Proving the ground-state spin of a seven-site cluster with 11 bonds as the repulsion varies

The seven sites have one orbital each, and the 11 bonds are 1–2–3–4–5, 1–4, 1–5, 2–4, 2–5, 3–5, 3–6 and 3–7. The Hamiltonian is H = −t Σ hᵢⱼ + U Σ nᵢ↑nᵢ↓, where hᵢⱼ = Σσ (c†ᵢσ cⱼσ + h.c.) hops along a bond. Here t = 1, so energies are in units of t.

E(S) is the finite model's lowest energy with nine electrons and total spin S. Which spin is lowest at each point of 0 ≤ U ≤ 1.5?

Lower bounds are rounded down, intervals where the spin is proved are rounded inwards, and those that contain a crossing outwards. Percentages come from the printed intervals.

The one-electron levels are −3.739, −1.069, 0, 0.719, 1 (twice) and 2.089, so nine free electrons leave an open shell, with one in the two orbitals at 1. Values on a grid prove nothing in between, but each E is a minimum of functions linear in U, and so is concave. It therefore lies above the chord through any two lower bounds, between their points, and below the straight line ⟨H(U)⟩ of any one trial state, whose slope is that state's number of doubly occupied sites. The lower bounds below come from verified Cholesky factorizations (the numbers of multiplets are 490 for S = 1/2 and 224 for S = 3/2; 0.6 s in all), and the lines from the lowest state at each point, rounded upwards.

U | E(1/2) ≥ | line above E(1/2) | E(3/2) ≥ | line above E(3/2) | other spins ≥
0 | −7.1773 | −7.1772 + 3.1263U | −6.8962 | −6.8961 + 2.5368U | −4.8076
0.5 | −5.6502 | −7.1313 + 2.9624U | −5.6433 | −6.8807 + 2.4752U | −3.8076
0.52 | −5.5911 | −7.1263 + 2.9526U | −5.5938 | −6.8795 + 2.4727U | −3.7676
0.8 | −4.8349 | −6.852 + 2.5216U | −4.9062 | −6.8568 + 2.4384U | −3.2076
1.5 | −3.1006 | −6.7542 + 2.4358U | −3.2285 | −6.7634 + 2.3567U | −1.8076

The lines above E(3/2) from U = 0.8 and 1.5 meet at U ≈ 1.1432, at a height of −4.0692. The nearest rival chord, under E(1/2), is at −3.9846 there and clears both ends too, so S = 3/2 on that whole interval. Between U = 0 and 0.5, the chord under E(3/2) minus the line −7.1772 + 3.1263U above E(1/2) goes from 0.2810 to −0.02925, which gives S = 1/2 from 0 up to 0.452. Between U = 0.52 and 0.5, the chord under E(1/2) minus the line −6.8795 + 2.4727U above E(3/2) goes from 0.002596 to −0.00705, which gives S = 3/2 from 0.52 down to 0.5147. The points were chosen one at a time, each near the middle of a long stretch that was still open. Using every interval's chords and the lines from its two ends, they decide this much:

point added | proved | share of the range left open
0 and 1.5 | S = 1/2 on (0, 0.41); S = 3/2 on (1.15, 1.5) | 49%
0.8 | S = 1/2 on (0, 0.43); S = 3/2 on (0.66, 1.5) | 15%
0.5 | S = 1/2 on (0, 0.513); S = 3/2 on (0.53, 1.5) | 1.1%
0.52 | S = 1/2 on (0, 0.514); S = 3/2 on (0.5147, 1.5) | 0.047%

The doublet and the quartet cross somewhere in 0.5140 ≤ U ≤ 0.5147. At U = 0.52 their lines' slopes are 2.9526 and 2.4727, so raising U favours the quartet.